Boundary terms in a cluster bound for the pair-hopping model on a chain with four-rings, pentagons and five sites per cell at n = 3/2

Spin-½ electrons move on an infinite one-dimensional lattice with sites A, B, C, D and E in each cell. Each cell's bonds, with the far end's cell offset in brackets, are of four types:
  α: A–B, A–E, B–D, D–E
  β: C–E, C–B(1)
  γ: B–E(1)
  δ: C–C(1)
Coordination numbers are 2 for A and D, and 4 for B, C and E.

  H = Σ_bonds [−t T_ij − W P_ij] + Σ_sites U d_i,

with T_ij = Σ_σ (c†_iσ c_jσ + h.c.), n_i = n_i↑ + n_i↓, d_i = n_i↑ n_i↓ and P_ij = c†_i↑ c†_i↓ c_j↓ c_j↑ + h.c. Here t = 1, W = 2 and U = 4. There are n = 3/2 electrons per site, or 15/2 per cell, and e is the ground-state energy per site.

Take the clusters I = B0 A1 C1 E1 and II = C0 E0 B1 C1, with sites numbered 1 to 4 in that order. Sites are named by position, so B1 is site B of cell 1. Which equalities between the means of equivalent operators raise their lower bound on e most, starting from equal weights?

Bounds are rounded outwards (lower ones down, upper ones up). Gaps and percentages come from the printed numbers.

Averaging a ground state over the lattice's symmetries keeps its energy and gives equivalent terms equal means. The equivalent sites are A ~ D and B ~ E. So if a cluster operator h has the same total coefficient, for each type of term, as one cell of H − μ Σ n_i, then 5e − 7.5μ = ⟨h⟩, which is at least the lowest level λ of h over all sectors of particle number and Sᶻ. Each bound has its own best μ, and a cluster's means refer to a mixture of the lowest states of h with the right density. Cluster I has the bonds α 24, β 34, γ 14. Cluster II has the bonds β 12 13, δ 14. Equal weights on all their symmetric copies give
  h on I = −4 T_24 − (T_14 + T_34) + 8 d_2 + (8/3)(d_1 + d_4) + 2 d_3 − 8 P_24 − 2(P_14 + P_34) − μ[2 n_2 + (2/3)(n_1 + n_4) + 0.5 n_3],
  h on II = −0.5(T_12 + T_13) − T_14 + (4/3)(d_2 + d_3) + (d_1 + d_4) − (P_12 + P_13) − 2 P_14 − μ[(1/3)(n_2 + n_3) + 0.25(n_1 + n_4)],
and, adding the two λ, e ≥ −0.5631 at μ ≈ 7.07. The largest sector has 36 states. Some of the means that should agree are (uncertified)
  d_1 in I 0.911, d_4 in I 0.210, d_2 in II 0.911, d_3 in II 0.911;
  d_3 in I 0.881, d_1 in II 0.309, d_4 in II 0.453;
  T_34 in I 0.755, T_12 in II 0.596, T_13 in II 0.596;
  P_34 in I 0.252, P_12 in II 0.166, P_13 in II 0.166;
  n_1 in I 1.887, n_4 in I 0.775, n_2 in II 1.890, n_3 in II 1.890;
  n_3 in I 1.844, n_1 in II 0.987, n_4 in II 1.233.

Upper bounds come from trial states. Uncorrelated sites, filled at random so as to minimize just the on-site terms, have energy 2. A BCS state (on-site pair amplitudes up to 0.06) gives e ≤ 0.8195. Matrix-product states of bond dimension 16, 40 and 100 give e ≤ 0.8831, 0.8205 and 0.7988. A gap is the distance from a lower bound to 0.7988, relative to the energy 2 − 0.7988 = 1.2012 gained over the uncorrelated sites.

If operators F and G are equivalent in the lattice, a multiple of F − G may be added to h, and the best one forces ⟨F⟩ = ⟨G⟩. We write X_ij = Σ_σ (c†_iσ c_jσ + h.c.) n_i,−σ. For the five types of operator whose means disagree most, among simple ones on up to three orbitals, imposing just the most violated relation gives
  n_3 in II − n_4 in I, with mean 1.115: e ≥ −0.2487;
  n_3 in I − n_1 in II, with mean 0.857: e ≥ −0.3280;
  d_2 in II − d_4 in I, with mean 0.701: e ≥ −0.3644;
  d_3 in I − d_1 in II, with mean 0.572: e ≥ −0.3707;
  n_1 d_3 in II − n_3 d_4 in I, with mean 0.528: e ≥ −0.4803.
Each step below makes such trials and keeps the best, reoptimizing all coefficients. An arrow is a translation, and ~ another symmetry.
step | F | G | their sites | ⟨F⟩, ⟨G⟩ before | both after | lower bound | its rise as a share of the starting gap
1 | n_3 in II | n_4 in I | B1 ~ E1 | 1.890, 0.775 | 1.014 | −0.2487 | 23%
2 | n_2 in II | n_4 in I | E0 → E1 | 1.918, 1.014 | 1.185 | −0.0786 | 12%
3 | n_1 in I | n_2 in II | B0 ~ E0 | 1.831, 1.185 | 1.350 | 0.0566 | 10%
4 | n_3 in I | n_1 in II | C1 → C0 | 1.706, 1.112 | 1.441 | 0.1524 | 7.0%
5 | n_1 d_4 in I | n_4 d_1 in I | B0 E1 ~ E1 B0 | 0.636, 0.560 | 0.608 | 0.1570 | 0.3%
6 | n_3 d_4 in I | n_1 d_2 in II | C1 E1 → C0 E0 | 0.663, 0.589 | 0.649 | 0.1597 | 0.2%
7 | P_34 in I | P_13 in II | C1 E1 ~ C0 B1 | 0.235, 0.166 | 0.217 | 0.1617 | 0.1%
8 | X_34 in I | X_12 in II | C1 E1 → C0 E0 | 0.723, 0.580 | 0.683 | 0.1655 | 0.3%
9 | d_4 in II | d_3 in I | C1 → C1 | 0.622, 0.550 | 0.579 | 0.1675 | 0.1%
10 | X_12 in II | X_13 in II | C0 E0 ~ C0 B1 | 0.671, 0.612 | 0.655 | 0.1681 | 0.04%
11 | n_2 d_1 in II | n_4 d_3 in I | E0 C0 → E1 C1 | 0.743, 0.706 | 0.726 | 0.1704 | 0.2%
12 | X_43 in I | X_21 in II | E1 C1 → E0 C0 | 0.649, 0.611 | 0.641 | 0.1741 | 0.3%

At step 2 the largest mismatch, 1.584 between n_2 T_13 in II and n_3 T_12 in II, would have gained 0.0122, against 0.1701 for the one kept. Steps 5, 6, 8, 10, 11 and 12 bring in operators that h did not contain. Rounded to three decimals, the final certificate, at μ = 6.135, adds to h
  1.01(n_3 in II − n_4 in I) + 3.612(n_2 in II − n_4 in I) + 2.057(n_1 in I − n_2 in II) + 2.551(n_3 in I − n_1 in II) + 0.333(n_1 d_4 in I − n_4 d_1 in I) + 0.745(n_3 d_4 in I − n_1 d_2 in II) + 0.896(P_34 in I − P_13 in II) − 0.395(X_34 in I − X_12 in II) + 0.274(d_4 in II − d_3 in I) + 0.089(X_12 in II − X_13 in II) + 0.95(n_2 d_1 in II − n_4 d_3 in I) + 0.721(X_43 in I − X_21 in II).
With 0, 1, 2, … electrons the lowest levels are about 0.00, −14.91, −30.60, −32.74, −34.13, −34.414, −34.414, −33.18, −32.41 on I; 0.00, −4.55, −9.41, −10.24, −10.729, −10.729, −10.728, −9.74, −8.94 on II. The proved minima give e ≥ [−34.4140 − 10.7290 + 6.135 × 7.5]/5 = 0.1739. A separate certificate, not shown, has less rounded coefficients, and its own minima over all particle numbers give 0.1741.

Optimizing the weights of H's terms imposes 14 relations and gives 0.1733. Whole families, with S_i the spin at i, Y_ij = Σ_σ (c†_iσ c_jσ + h.c.)(n_i,−σ − n_j,−σ)², S_ij = ½ c†_i σ c_j + h.c. (σ being the Pauli matrices) and R_kij = c†_k↑ c†_k↓ (c_i↓ c_j↑ + c_j↓ c_i↑) + h.c., add to that:
family | more relations | lower bound | share of that gap closed
+ X_ij | 7 | 0.1785 | 0.8%
+ n_i d_j | 7 | 0.1778 | 0.7%
+ Y_ij | 2 | 0.1741 | 0.1%
+ d_i d_j | 2 | 0.1741 | 0.1%
+ n_i n_j | 2 | 0.1738 | 0.1%
+ S_i·S_j | 2 | 0.1738 | 0.1%
+ the families on up to two orbitals together | 22 | 0.1788 | 0.9%
+ the families on up to three orbitals together | 28 | 0.1788 | 0.9%
The single families' largest mismatches at the optimized weights are X_43 in I 0.643 against X_21 in II 0.612; n_1 d_2 in II 0.703 against n_3 d_4 in I 0.684; Y_12 in II 0.582 against Y_34 in I 0.555; d_1 d_2 in II 0.266 against d_3 d_4 in I 0.255; n_1 n_3 in II 1.945 against n_3 n_4 in I 1.933; S_3·S_4 in I −0.063 against S_1·S_2 in II −0.069.
The families n_k T_ij, S_k·S_ij, R_kij, d_k T_ij, n_k S_i·S_j and d_k S_i·S_j, with six relations in all, gain next to nothing alone and have no row. The last row took <0.1 s from a warm start, and the twelve chosen relations reach 99.4% of its gain over their starting point.

The gap 0.6200 of the best bound splits among the terms of H by the difference of their uncertified means:
term | coefficient per site | mean in the bound | in the best trial state | part of the gap
d_i on A and D | 1.6 | 0.6585 | 0.6660 | 0.012
d_i on B and E | 1.6 | 0.5360 | 0.5170 | −0.030
d_i on C | 0.8 | 0.6143 | 0.5173 | −0.078
T_ij on α bonds | −0.8 | 0.9739 | 0.8211 | 0.122
P_ij on α bonds | −1.6 | 0.1916 | 0.1118 | 0.128
T_ij on β bonds | −0.4 | 0.9453 | 0.6937 | 0.101
P_ij on β bonds | −0.8 | 0.2092 | 0.1045 | 0.084
T_ij on γ bonds | −0.2 | 1.1120 | 0.5062 | 0.121
P_ij on γ bonds | −0.4 | 0.2508 | 0.0721 | 0.071
T_ij on δ bonds | −0.2 | 0.9403 | 0.6918 | 0.050
P_ij on δ bonds | −0.4 | 0.2047 | 0.1063 | 0.039

Result: 0.1788 ≤ e ≤ 0.7988, a gap of 52%. The lower bound comes from adding the families on up to two orbitals together, by a separate certificate that is not shown. The best mean-field energy found, 0.8195, is too high by 0.0207 to 0.6407.